Whole electrons as constraints: BP⁻ as its bond stretches, (7e, 7o)

The bond length is set to r = 1.7, 3.4, 4.3 and 5.4 Å. At each point H is the Coulomb Hamiltonian of 7 electrons in the 7 active orbitals of a ²B₁ CASSCF/cc-pVDZ solution, with 7 inner orbitals (5 a₁, 1 b₁, 1 b₂) kept full. The orbitals are instead those of ²A₁ at 1.7 Å. This finite model is defined by its integrals in double precision, and its lower bounds say nothing about the continuum.

The active orbitals are rotated to diagonalize their Löwdin population on one side of the bond, A (B), assigned to A if that exceeds ½, and made natural within each side. At 5.4 Å, A has orbitals 1, 2, 3 and 4 of these (C2v labels):
1 (a₁): B 2sσ
2 (b₂): B 2pπ
3 (a₁): B 2pσ
4 (b₁): B 2pπ
5 (a₁): P 3pσ
6 (b₂): P 3pπ
7 (b₁): P 3pπ

E(r) is H's lowest doublet eigenvalue, in millihartree (mEh) from −365.414 hartree, and the stretching energy is E(5.4 Å) − E(1.7 Å). Do the density-matrix lower bounds share out fractions of an electron, and what does it buy to forbid that?

Energy bounds are rounded outwards (lower ones down, upper ones up). The gaps and percentages that follow come from the printed numbers.

⟨H⟩ is linear in the one- and two-electron density matrices (the moments), so its minimum under conditions that every state obeys is a lower bound, here certified in interval arithmetic. The minimizing moments are called the optimum. With annihilators a, occupations n = a†a and their total N, ⟨B†B⟩ ≥ 0 for any linear combination B of monomials aa (D), a†a† (Q) or a†a (G). For aaa (T1) or a†aa (T2), the three-electron terms cancel in ⟨B†B + BB†⟩ ≥ 0. With S_z = S = 1/2, the sum rules are ⟨X(N↑ − 4)⟩ = ⟨X(N↓ − 3)⟩ = ⟨XS₊⟩ = 0 for X = 1 or a†a.

A count K, meaning a sum of occupations with integer coefficients, has integer eigenvalues, so ⟨(K − j)(K − j − 1)⟩ ≥ 0 for every whole j. This cut is linear in the moments. It says that if ⟨K⟩ has the fractional part f, then K's variance is at least f(1 − f), where G only asks for 0.

Full CI gives a numerically exact trial state Ψ, and a stretching energy of 190.408 mEh. Each lower bound below is followed by its gap to the trial energy, as a share of that. N_A counts the active electrons on A, and is listed by its mean and variance (rounded and uncertified). A ! marks a variance that no state could have.
r | E ≤ | N_A in Ψ | E ≥ by DQG | its N_A | E ≥ by DQG+T1+T2 | its N_A
1.7 Å | 0.018 | 3.399, 0.727 | −10.83 (5.7%) | 3.408, 0.672 | −0.667 (0.36%) | 3.400, 0.718
3.4 Å | 153.17 | 3.534, 0.271 | 125.5 (15%) | 3.507, 0.152 ! | 146.76 (3.4%) | 3.526, 0.179 !
4.3 Å | 176.897 | 3.524, 0.252 | 145.0 (17%) | 3.513, 0.084 ! | 162.77 (7.4%) | 3.527, 0.071 !
5.4 Å | 190.426 | 3.960, 0.039 | 145.5 (24%) | 3.617, 0.008 ! | 158.5 (17%) | 3.596, 0.006 !
So at 5.4 Å, DQG and DQG+T1+T2 share the charge between the sides as no state or mixture of states could.

At 5.4 Å, Ψ has the leading weights |2110111⟩ 0.932, |2100211⟩ 0.038, |0112111⟩ 0.027, |0102211⟩ 0.0012 (digits are occupations), and the mean occupations 1.94, 1.00, 0.96, 0.06, 1.04, 1.00, 1.00. The DQG optimum has 1.81, 0.83, 0.75, 0.24, 1.05, 1.19, 1.14. A search over coefficients 0 and ±1 now adds, at first one at a time, cuts that are violated by over 0.001 (n with no arrow counts both spins). Each line describes the optimum under the cuts above it, only the first few are shown, and a sum marked ≈ was taken before rounding. From DQG, each line's cut is the best of up to six tried, except an opening one for N_A.

From DQG, where E ≥ 145.5:
K = N_A = n₁ + n₂ + n₃ + n₄ has the mean 1.807 + 0.828 + 0.747 + 0.236 ≈ 3.617 and, from its terms' variances and covariances, the variance 0.338 + 0.151 + 0.204 + 0.273 + 2(−0.048 − 0.069 − 0.246 − 0.098 + 0.000 − 0.018) ≈ 0.008, below 0.617×0.383 = 0.236 (in Ψ, 3.960 and 0.039). Imposing ⟨(K − 3)(K − 4)⟩ ≥ 0 gives E ≥ 180.88, with 79% of the gap closed.
K = n₁↓ + n₂↑ + n₃↑ + n₅ − n₁↑ − n₆↓ − n₇↓ has the mean 1.297 and the variance 0.123, below 0.297×0.703 = 0.209 (in Ψ, 1.259 and 0.194). Imposing ⟨(K − 1)(K − 2)⟩ ≥ 0 gains next to nothing.

From DQG+T1+T2, where E ≥ 158.5:
K = N_A = n₁ + n₂ + n₃ + n₄ has the mean 3.596 and the variance 0.006, below 0.596×0.404 = 0.241 (in Ψ, 3.960 and 0.039). Imposing ⟨(K − 3)(K − 4)⟩ ≥ 0 gives E ≥ 190.197, with 99.3% of the gap closed.

At 3.4 Å, the orbitals are 1 [B 2sσ, a₁], 2 [B 2pπ, b₂], 3 [B 2pσ, a₁], 4 [B 2pπ, b₁], 5 [P 3pσ, a₁], 6 [P 3pπ, b₂] and 7 [P 3pπ, b₁], with the first 4 on A. Ψ has the leading weights |2110111⟩ 0.492, |2100211⟩ 0.410, |2010121⟩ 0.036, |0112111⟩ 0.015, and the mean occupations 1.92, 0.96, 0.59, 0.06, 1.42, 1.04, 1.00. The DQG optimum has 1.80, 0.83, 0.64, 0.23, 1.33, 1.11, 1.05.

From DQG, where E ≥ 125.5:
K = N_A = n₁ + n₂ + n₃ + n₄ has the mean 1.803 + 0.834 + 0.643 + 0.228 ≈ 3.507 and, from its terms' variances and covariances, the variance 0.339 + 0.153 + 0.275 + 0.273 + 2(−0.043 − 0.066 − 0.255 − 0.074 − 0.018 + 0.011) ≈ 0.152, below 0.507×0.493 = 0.250 (in Ψ, 3.534 and 0.271). Imposing ⟨(K − 3)(K − 4)⟩ ≥ 0 gives E ≥ 131.5, with 22% of the gap closed.
K = n₆ + n₇ has the mean 2.165 and the variance 0.101, below 0.165×0.835 = 0.138 (in Ψ, 2.041 and 0.052). Imposing ⟨(K − 2)(K − 3)⟩ ≥ 0 gives E ≥ 131.7, with 22% of the gap closed so far.
K = n₃↑ + n₅↑ + n₇↑ − n₂↓ has the mean 1.376 and the variance 0.190, below 0.376×0.624 = 0.235 (in Ψ, 1.237 and 0.186). Imposing ⟨(K − 1)(K − 2)⟩ ≥ 0 gives E ≥ 131.8, with 23% of the gap closed so far.

From DQG+T1+T2, where E ≥ 146.76:
K = N_A = n₁ + n₂ + n₃ + n₄ has the mean 3.526 and the variance 0.179, below 0.526×0.474 = 0.249 (in Ψ, 3.534 and 0.271). Imposing ⟨(K − 3)(K − 4)⟩ ≥ 0 gives E ≥ 148.83, with 32% of the gap closed.

The lower bounds after up to 108 such cuts each (at most 12 a round), with the share of each gap that the cut for N_A alone closes, and that all of them close (– if the search found none violated by over 0.001 at the start, or there was no gap):
r | DQG and cuts | N_A alone | all cuts | DQG+T1+T2 and cuts | N_A alone | all cuts
1.7 Å | −10.75 (5.7%) | – | 0.7% | −0.667 (0.36%) | – | –
3.4 Å | 132.3 (11%) | 22% (E ≥ 131.5) | 25% | 148.83 (2.3%) | 32% (E ≥ 148.83) | 32%
4.3 Å | 163.52 (7.0%) | 54% (E ≥ 162.30) | 58% | 175.584 (0.69%) | 91% (E ≥ 175.583) | 91%
5.4 Å | 181.28 (4.8%) | 79% (E ≥ 180.88) | 80% | 190.197 (0.12%) | 99.3% (E ≥ 190.197) | 99.3%

At 5.4 Å, DQG with cuts (30 s, the whole search included) is tighter than DQG+T1+T2 without (6.5 s). In this orbital space the stretching energy is at least 145.5 − 0.018 = 145.482 mEh by DQG, and at least 190.197 − 0.018 = 190.179 by DQG+T1+T2 and cuts.